Searching for the best lower bound from a fixed number of operators: two Zn–C σ bonds and two empty orbitals of dimethylzinc with its Zn–C3 bond stretched to 2.40 Å

Dimethylzinc (C₂H₆Zn, SMILES C[Zn]C, with its heavy atoms numbered from the left), with its Zn–C3 bond stretched from 2.04 to 2.40 Å. Its heavy atoms lie along y. Bond lengths in Å: C1–Zn 2.04. We keep 4 electrons in 6 localized RHF/def2-SVP orbitals, and freeze the other 44. Filled in the mean field: 1 = σ(C1–Zn), 2 = σ(Zn–C3). Empty: 3 = σ*(Zn–C3), 4 = px(Zn), 5 = pz(Zn), 6 = σ*(C1–Zn).

Let a_p and b_p remove an up and a down electron from orbital p, and E_pq = a_p†a_q + b_p†b_q. Then H = Σ h_pq E_pq + ½ Σ (pq|rs) (E_pq E_rs − δ_qr E_ps) is defined by these rounded integrals, with h_pq = h_qp and (pq|rs) = (qp|rs) = (rs|pq). Any others are set to zero. That can drop small repulsion integrals. With that and the rounding, this H is only a model of the active space. Energies are in millihartree.
h11 = −1359, h22 = −1246, h33 = −902, h44 = −861, h55 = −861, h66 = −676, h12 = −23, h13 = 10, h16 = −32, h23 = 10, h26 = 13, h36 = 113
(11|11) = 522, (11|22) = 187, (11|33) = 232, (11|44) = 288, (11|55) = 288, (11|66) = 418, (22|22) = 482, (22|33) = 404, (22|44) = 266, (22|55) = 266, (22|66) = 225, (33|33) = 374, (33|44) = 278, (33|55) = 278, (33|66) = 250, (44|44) = 342, (44|55) = 301, (44|66) = 279, (55|55) = 342, (55|66) = 279, (66|66) = 369
(12|12) = 4, (13|13) = 27, (14|14) = 21, (15|15) = 21, (16|16) = 86, (23|23) = 106, (24|24) = 20, (25|25) = 20, (26|26) = 14, (34|34) = 35, (35|35) = 35, (36|36) = 35, (45|45) = 20, (46|46) = 23, (56|56) = 23
(11|12) = −7, (11|13) = −67, (11|16) = 68, (11|23) = 41, (11|26) = −19, (11|36) = −72, (22|12) = −8, (22|13) = 35, (22|16) = −17, (22|23) = −86, (22|26) = 13, (22|36) = 66, (33|12) = −4, (33|13) = 24, (33|16) = −9, (33|23) = −58, (33|36) = 41, (44|12) = 11, (44|13) = 13, (44|16) = −31, (44|23) = 43, (44|26) = 7, (44|36) = −9, (55|12) = 11, (55|13) = 13, (55|16) = −31, (55|23) = 43, (55|26) = 7, (55|36) = −9, (66|12) = −4, (66|13) = −40, (66|16) = 51, (66|23) = 26, (66|26) = −11, (66|36) = −47
(12|13) = 5, (12|16) = −12, (12|23) = 14, (12|26) = 3, (13|16) = −37, (13|23) = −7, (13|26) = 6, (13|36) = 22, (14|24) = 13, (14|34) = 19, (14|46) = −19, (15|25) = 13, (15|35) = 19, (15|56) = −19, (16|23) = −6, (16|26) = −7, (16|36) = −23, (23|26) = 20, (23|36) = −32, (24|34) = 25, (24|46) = −6, (25|35) = 25, (25|56) = −6, (26|36) = 6, (34|46) = −11, (35|56) = −11

E₀ is the lowest energy of this finite-basis H for 4 electrons with total spin 0. ⟨H⟩ is linear in the moments γ_pq = ⟨E_pq⟩ and Γ(pq|rs) = ⟨E_pq E_rs⟩ − δ_qr γ_ps, the spin-free one- and two-electron reduced density matrices (RDMs). As H is real, we can take the state to be real, with γ_pq = γ_qp and Γ(pq|rs) = Γ(rs|pq) = Γ(qp|sr). Minimizing ⟨H⟩ over all values of the moments that meet a chosen set of necessary conditions is a semidefinite program, and gives a lower bound (the variational 2-RDM method, or bootstrap).

Our operators are the excitations E_pq, the triplet excitations M_pq = √6 b_p†a_q, the singlet pairs S_pq = b_q a_p + b_p a_q, the triplet pairs T_pq = √6 a_q a_p, the hole pairs S† and T†, and c_p = √2 a_p and c†. The square roots only clear fractions. Averaging a state over all directions of its spin leaves γ and Γ unchanged, so we always do so, for trial states too. Then γ and Γ determine the averages of our operators' products. Normal ordering gives
⟨T_pq†T_rs⟩ = Γ(pr|qs) − Γ(ps|qr)

The N-representability conditions that we impose are:
- Sum rules, two for the number of electrons and one for the total spin: Σ γ_pp = 4, Σ_r Γ(pq|rr) = 3γ_pq and Σ_r Γ(pr|rq) = 0.
- Box bounds: 0 ≤ γ_pp ≤ 2, 0 ≤ Γ(pp|qq) ≤ 4, and any other γ is within ±1 and Γ within ±2.
- ⟨A†A⟩ ≥ 0 for each single operator A above.
- The square O†O has ⟨O†O⟩ ≥ 0 for every real combination O of the operators in a chosen basis, so that their moment matrix ⟨A†B⟩ is positive semidefinite. It has a block for each type of operator, and the constant 1 counts as type E. Complete blocks give the P (S, T), Q (S†, T†) and G (E, M) conditions.

This H is small enough to diagonalize, so we do that first. To make a trial state, we take the main kets of the exact lowest state, and optimize and round their amplitudes. This trial state, which we don't normalize, gives an upper bound. In its kets, pq creates the singlet pair a_p†b_q† + a_q†b_p†, and pp creates a_p†b_p†.
ψ = 500|11 22⟩ − 72|11 33⟩ − 37|22 66⟩ + 23|22 36⟩ − 17|22 33⟩ − 13|12 33⟩ + 10|12 44⟩ + 10|12 55⟩ − 8|13 26⟩ − 7|11 44⟩ − 7|11 55⟩ + 7|13 22⟩ − 7|22 44⟩ − 7|22 55⟩ + 6|11 23⟩ + 6|33 66⟩ − 5|11 26⟩ − 5|11 36⟩ − 4|12 66⟩ − 3|11 66⟩ − 3|13 44⟩ − 3|13 55⟩ + 2|26 44⟩ + 2|26 55⟩ − |16 23⟩
Its energy is U ≈ −3495.581, and its correlation energy, counted from its first ket, is 30. The orbitals hold 1.97, 1.95, 0.05, 0.00, 0.00 and 0.02 electrons, each rounded separately. By the gap we mean U minus the lower bound, and by a gain or loss a rise or fall of the lower bound. We also solve with complete blocks beforehand, and use that bound and E₀ to judge our progress and decide when to stop.

We start with the operators that come nearest to annihilating ψ, those whose ⟨A†A⟩ in ψ is under 0.2 times its average over all states with this number and spin:
Block E: all but the constant, E11, E22, E31, E32, E41, E42, E51, E52, E61 and E62
Block M: all but M31, M32, M41, M42, M51, M52, M61 and M62
Block S: all but S11, S12 and S22
Block S†: S11†, S12†, S13†, S14†, S15†, S16†, S22†, S23†, S24†, S25†, S26†
Block T: all but T12 and T13
Block T†: all but T34†, T35†, T36†, T45†, T46† and T56†
Block c: all but c1 and c2
Block c†: c1†, c2†
The bound is then −4538.

We may add 6 operators, and want the smallest gap. We first choose them greedily. At each step we look for single operators or small groups that would rule out the current minimizer, and shortlist them, mainly by cheap estimates that use ψ. We try each candidate by solving again, and keep the one that raises the bound most per operator. Those that we show or work through are picked afterwards: the winner, and a sample that favours large gains and violations. Choices are made before rounding, and ties or very near ties are broken arbitrarily. Gains, losses and computed bounds follow from the rounded gaps, so a very small gain or loss shows as zero. Moments, matrix entries, weights and other diagnostics are each rounded from unrounded values, so they can disagree in the last digits, or show as zero when small. Numbers are computed in floating point unless they are called proved. Proved bounds are rounded outwards, and the windows between them come from the printed numbers, as do percentages. By the minimizer we mean the optimal moments, taken near their analytic centre if they aren't unique.

In tables, O combines the new operators, and perhaps some already in the basis, so that its square has a negative average at the minimizer.

Steps 1 to 4, showing only what we keep:
step | gap | add | O | ⟨O†O⟩ | in ψ | gain
1 | 1042 | S11 | S11 + S33 − S36 | −12 | 3.4 | 446
2 | 596 | S22 | S22 + S36 + S44 | −12 | 3.7 | 372
3 | 224.0 | S12 | S12 + 0.8 S44 + 0.8 S55 | −11 | 1.7 | 158.6
4 | 65.4 | E32 | E16 − 0.6 E32 | −1.7 | 0.69 | 46.6

The dual solution is a certificate: it writes ⟨H⟩ as the bound plus nonnegative terms, such as weighted squares. A term's slack is its value in ψ, so the slacks add up to the gap and show where the bound, or ψ, falls short. In a tight certificate, an operator's square can therefore have a large weight only if the operator nearly annihilates ψ. A certificate's split into squares isn't unique, so squares that we quote in different places can come from different splits. If a square averages to −v at the minimizer, forcing it up to zero should raise the bound by about kv²/2, where k is its stiffness. A new operator often gains more than that, since it allows other squares too. One extra solve gives the stiffness of every square: 1/k = gᵀ(∇²Φ)⁻¹g, where g is the gradient of that average with respect to the independent moments, and Φ = −μ Σ log det is the interior-point solver's barrier, summed over the blocks and scalar inequalities, at the central path's point with μ = gap/200.

Step 5. The gap is 18.77. We try 26 candidates, and show 8.
The off-diagonal moments that lower the minimizer's energy most, relative to ψ, are Γ(23|23) = −0.37 (−0.28 in ψ; coefficient 106 in ⟨H⟩, counting every term with this moment), Γ(11|23) = −0.08 (0.04 in ψ; coefficient 82 in ⟨H⟩) and Γ(16|16) = −0.25 (−0.15 in ψ; coefficient 86 in ⟨H⟩).
add | lowest eigenvector of the enlarged matrix | eigenvalue −v | eigenvector's square in ψ | k | kv²/2 | gain
E11, E22 | 0.6 E11 − 0.6 E22 − 0.3 E33 + 0.3 E66 + … | −0.082 | 0.0089 | 1400 | 4.7 | 11.27
E22 | 0.6 E16 − 0.5 E23 + 0.4 E13 − 0.05 E22 + … | −0.0076 | 0.020 | 8600 | 0.25 | 0.51
E61 | 0.7 E23 − 0.5 E16 + 0.3 E13 − 0.2 E61 + … | −0.044 | 0.035 | 1500 | 1.5 | 1.31
M32 | 0.7 M23 + 0.5 M16 + 0.4 M13 − 0.2 M32 + … | −0.081 | 0.042 | 230 | 0.75 | 1.69
M32, M61 | 0.7 M23 + 0.6 M16 − 0.2 M32 − 0.1 M61 + … | −0.14 | 0.071 | 66 | 0.65 | 2.08
M61 | 0.7 M16 + 0.5 M12 + 0.3 M33 − 0.1 M61 + … | −0.028 | 0.057 | 370 | 0.15 | 0.60
S33† | 0.9 S22† + 0.3 S11† + 0.2 S33† − 0.2 S23† + … | −0.15 | 0.022 | 480 | 5.4 | 6.86
S66† | 0.9 S11† + 0.3 S16† − 0.2 S13† + 0.1 S66† + … | −0.058 | 0.035 | 1100 | 1.9 | 3.46
We keep S33†, which puts a singlet pair into σ*(Zn–C3). To see why S22† and S33† go together, note that S22†|11 33⟩ = S33†|11 22⟩. These kets have amplitudes −72 and 500 in ψ, so they cancel in S22† + 0.14 S33†. Its square averages to 0.0033 in ψ, against 0.083 for S22† alone. The new certificate has S33† in the square of S22† − 0.36 S23† + 0.29 S11† + 0.15 S33† + …, with weight 73, and its cross terms with S33† supply 44 of the coefficient 106 of Γ(23|23) in ⟨H⟩.

Step 6. The gap is 11.91. We try 24 candidates, and show 8.
Slack in each block or other part of the certificate, leaving out any that rounds to zero: E 2.1, M 2.3, S 4.1, S† 2.7, T 0.5, T† 0.2.
Terms with most slack, taking at most one from each block: the square of S66 − 0.82 S36 + 0.45 S44 + 0.45 S55 + … with weight 86 has 2.6; the square of E16 − 0.56 E23 − 0.48 E26 + 0.43 E13 + … with weight 53 has 2.0.
Off the diagonal, the energy is lowered most by Γ(16|16) = −0.23 (−0.15 in ψ; coefficient 86 in ⟨H⟩), Γ(22|23) = 0.051 (0.024 in ψ; coefficient −172 in ⟨H⟩), Γ(11|13) = 0.057 (0.028 in ψ; coefficient −134 in ⟨H⟩) and Γ(13|26) = −0.35 (−0.06 in ψ; coefficient 12 in ⟨H⟩).
The minimizer has Γ(13|26) = −0.35 (−0.06 in ψ; coefficient 12 in ⟨H⟩), Γ(16|23) = 0.22 (0.02 in ψ; coefficient −12 in ⟨H⟩), Γ(11|22) = 3.81, Γ(12|21) = −1.87, Γ(33|66) = 0.030 and Γ(36|63) = −0.001. For O = T36 + 0.1 T12,
⟨O†O⟩ = [Γ(33|66) − Γ(36|63)] + 0.01[Γ(11|22) − Γ(12|21)] + 0.2[Γ(13|26) − Γ(16|23)] = 0.031 + 0.057 − 0.114 = −0.026, against 0.043 in ψ.
Adding T12 would give the enlarged matrix the lowest eigenvalue −0.037, whose eigenvector's square has stiffness 630, which suggests a gain of 0.43. It gains 0.61.
Other candidates:
add | eigenvector | −v | in ψ | k | kv²/2 | gain
E11 | 0.7 E16 − 0.5 E26 + 0.5 E13 − 0.04 E11 + … | −0.0050 | 0.020 | 5300 | 0.07 | 0.24
E31 | 0.9 E26 − 0.3 E16 + 0.2 E31 − 0.2 E36 + … | −0.062 | 0.048 | 590 | 1.1 | 1.92
E51 | 0.6 E35 + 0.6 E15 + 0.4 E25 + 0.04 E51 + … | −0.0024 | 0.0027 | 11000 | 0.03 | 0.08
M32 | 0.7 M23 + 0.6 M16 + 0.3 M26 − 0.1 M32 + … | −0.051 | 0.031 | 260 | 0.34 | 0.58
M42 | 0.9 M14 + 0.3 M24 + 0.1 M34 − 0.04 M42 + … | −0.0016 | 0.0052 | 1200 | <0.01 | 0.00
S66† | 0.9 S11† − 0.3 S26† + 0.2 S22† + 0.1 S66† + … | −0.058 | 0.029 | 1400 | 2.4 | 3.17
T13 | 0.8 T23 + 0.4 T26 − 0.4 T13 − 0.2 T36 + … | −0.022 | 0.0084 | 2000 | 0.48 | 1.29
We keep S66†, which puts a singlet pair into σ*(C1–Zn). Note that S11†|22 66⟩ = S66†|11 22⟩. These kets have amplitudes −37 and 500 in ψ, so they cancel in S11† + 0.074 S66†. Its square averages to 0.023 in ψ, against 0.044 for S11† alone. The new certificate has S66† in the square of S11† + 0.5 S16† − 0.49 S13† + 0.09 S66† + …, with weight 68, and its cross terms with S66† supply 26 of the coefficient 86 of Γ(16|16) in ⟨H⟩.

With 6 operators added, the bound is −3504.32 and the gap is 8.74.

Later choices can make earlier ones redundant, so we next try swaps. We take out each of the added operators in turn, try up to 20 likely others in its place, and list the best of them. For up to seven rounds we make the best swap, unless it gains very little. After the first round, a table may show only the best swap and a random sample of the others.

Swap 1. The gap is 8.74.
Slack by part: E 1.8, M 1.4, S 2.7, S† 2.3, T 0.5.
Terms with most slack: the square of E16 + 0.52 E13 − 0.43 E26 − 0.4 E23 + … with weight 66 has 1.7; the square of S36 − 0.77 S44 − 0.77 S55 − 0.73 S66 + … with weight 62 has 1.4.
take out | gap without it | put in | gap then
E32 | 53.8 | E31 | 8.76
S11 | 239.8 | S36† | 95.0
S12 | 133.6 | M42 | 84.2
S22 | 91.3 | S44† | 52.1
S33† | 15.31 | S36† | 12.05
S66† | 11.91 | E31 | 9.99
These swaps would gain very little, if anything, so we stop.

A greedy search favours the blocks that it has already opened. So for each block that lacks more than 6 operators at the start, we also try filling it first, and using the others only once it stops gaining. In both stages we undo any last steps that gain little per operator. These are the operators picked, with the gap after each:
Block E first: E61 → 694; E32 → 417; E41 → 331; E51 → 242.8; E31 → 153.8; E42 → 115.2.
Block M first: M61 → 700; M32 → 419; M31 → 326; M41 → 235.6; M51 → 144.7; M42 → 105.5.
Block S† first: S33† → 763; S36† → 541; S66† → 326; S44† and S55† → 67.6; E32 → 19.03.
We also try a beam search, with a tighter shortlist. It extends each basis by only its most promising candidates, and keeps the best four such bases of each size, counting those with equal gaps as one. It picks these, with the gap after each: S11 → 596; S22 → 224.0; S12 → 65.4; E32 → 18.77; E11 and E22 → 7.50.

We can also work downwards, by completing blocks and then repeatedly dropping the new operators that the certificate needs least, until few enough are left:
blocks completed | new operators | gap with them all | left after pruning | gap
all | 46 | 1.443 | E11, E22, E32, S11, S12, S22 | 7.50
We also try completing block E, block M or block S†, but even that doesn't beat the greedy choice, so we don't prune them.

The best choice that we kept is E11, E22, E32, S11, S12 and S22, with a gap of 7.50 against the greedy 8.74. It has 4 operators in common with the greedy choice.

Completing every block, which gives all of P, Q and G, would leave a gap of 1.443. Adding the T1 and T2 conditions as well, ⟨O†O + OO†⟩ ≥ 0 for every cubic O, would leave 0.202.

The sum-of-squares certificate for the conditions that we chose, rounded to rational numbers and verified in exact arithmetic, proves E₀ ≥ −3503.08. These are some of its main squares:
weight | operator | slack
184 | S36 − 0.54 S66 − 0.1 S11 + 0.09 S33 + … | 0.4
172 | E23 + 0.36 E26 − 0.27 E22 + 0.26 E11 + … | 0.6
131 | M66 + 0.61 M33 + 0.49 M11 + 0.43 M22 + … | 0.2
89 | S66 + 0.36 S33 + 0.12 S11 − 0.12 S13 + … | 0.6
60 | S33 + 0.21 S26 + 0.15 S22 + 0.11 S16 + … | 0.3
51 | E22 − 0.98 E11 + 0.79 E13 + 0.73 E33 + … | 1.3
Note that S36|22 36⟩ = S11|11 22⟩. These kets have amplitudes 23 and 500 in ψ, so they cancel in S36 − 0.046 S11. Its square averages to 0.0014 in ψ, against 0.0094 for S36 alone.
Since E23 puts an electron into the nearly full σ(Zn–C3), it nearly annihilates ψ, and its square averages to only 0.043 there.
Note that S66|22 66⟩ = S11|11 22⟩. These kets have amplitudes −37 and 500 in ψ, so they cancel in S66 + 0.074 S11. Its square averages to 0.00066 in ψ, against 0.022 for S66 alone.

With the trial state, we have proved −3503.08 ≤ E₀ ≤ −3495.58, a window of 7.50, or 25% of ψ's correlation energy. Our earlier diagonalization gave E₀ ≈ −3495.78, so the lower bound is off by 7.30 and the upper by 0.20.